Torsional levels of pyridine-4-carbaldehyde

Let φ be the C–C–C–O dihedral angle of pyridine-4-carbaldehyde (SMILES O=Cc1ccncc1). In cm⁻¹, on 2π-periodic functions,

H = −(d/dφ)F(d/dφ) + V, F = 1.84 + 0.09 cos 2φ,
V = 1190 − 1229 cos 2φ + 39 cos 4φ.

V was fitted to MP2/def2-TZVP energies along a relaxed scan (rms error 4 cm⁻¹), and F to the inverse reduced moment of inertia; the rounded numbers define H. Let E₀ < E₁ < … be the levels whose states are even in φ and have period π. Bound the ground level E₀ and the spacings above it, and find what they prove about the shape of pyridine-4-carbaldehyde. All claims are about this model, not about experiment.

Bounds, including derived ones, the tabulated min U and any figure marked "at least" or "at most", are rounded outwards (lower ones down, upper ones up). Percentages come from the printed numbers.

Between 0° and 90°, V peaks at 90° (2458.0). The well at 0° has V = 0.000 and V″ = 4292.00, so its harmonic quantum is √(2·1.93000·4292.00) = 128.713 and its harmonic ground level 64.357.

For any S(φ), Barta's inequality with exp S gives E₀ ≥ min U, where U = V − (FS′)′ − FS′². A cosine series S makes U a polynomial in cos 2φ, whose minimum is checked by Sturm's theorem.

S = 8.2 cos 2φ gives U ≈ 942.56 − 1174.70 cos 2φ + 289.40 cos 4φ + 6.05 cos 6φ, with the minimum 62.77 at 7°.

S = 10.8592 cos 2φ − 0.64524 cos 4φ gives a U with the minima 63.9080 at 0° and 63.9080 at 12°.

S = 12.030667 cos 2φ − 1.116491 cos 4φ + 0.079796 cos 6φ gives a U with the minima 63.94312 at 5° and 63.94322 at 16°.

cosines in S | best min U found | distance to the upper bound 63.944939, relative to the zero-point energy 63.9 | time
1 | 62.7 | 1.9% | 80 ms
2 | 63.907 | 0.059% | 100 ms
3 | 63.9431 | 0.0029% | 200 ms
4 | 63.94482 | 0.00019% | 200 ms

Excited levels need another argument. Keep cos mφ for even m ≤ M. Within the omitted waves H ≥ 1.75m², and only the first 2 of them couple back, so a finite matrix bounds every level from below. That floor passes E₁ only from m ≈ √(317.4/1.75) = 13.5. The upper ends are Ritz values, and the results after this table use M = 36. Rows that would repeat the one above are left out.

M | E₀ | E₁ | time
6 | [−212, 99] | [147, 737] | 4 ms
12 | [8, 65] | [75, 354] | 5 ms
18 | [63.935, 63.949] | [310.1, 318.0] | 6 ms
24 | [63.944937, 63.944940] | [317.3827, 317.3847] | 9 ms
30 | [63.944938, 63.944939] | [317.383936, 317.383937] | 9 ms

In this table Barta's bound with 4 cosines is passed at M = 24. The lowest harmonic level, 64.357, is too high by at least 0.41.

With E₁ in [317.383936, 317.383937], the spacing E₁ − E₀ is 253.43 to 253.44. The same truncation works in the other sectors, where the bounds are subtracted before rounding. Among sin mφ with even m, the lowest level is 127.40 to 127.41 above E₀. Among cos mφ with odd m, the lowest level is at most 9×10⁻¹⁰ above E₀. Among sin mφ with odd m, the lowest level is 127.40 to 127.41 above E₀. E₀ is about 2394.1 below the lowest peak, at 90°.

Gaps and ratios use the printed bounds unless stated. Intermediate decimals and uncertified values are each rounded from full precision.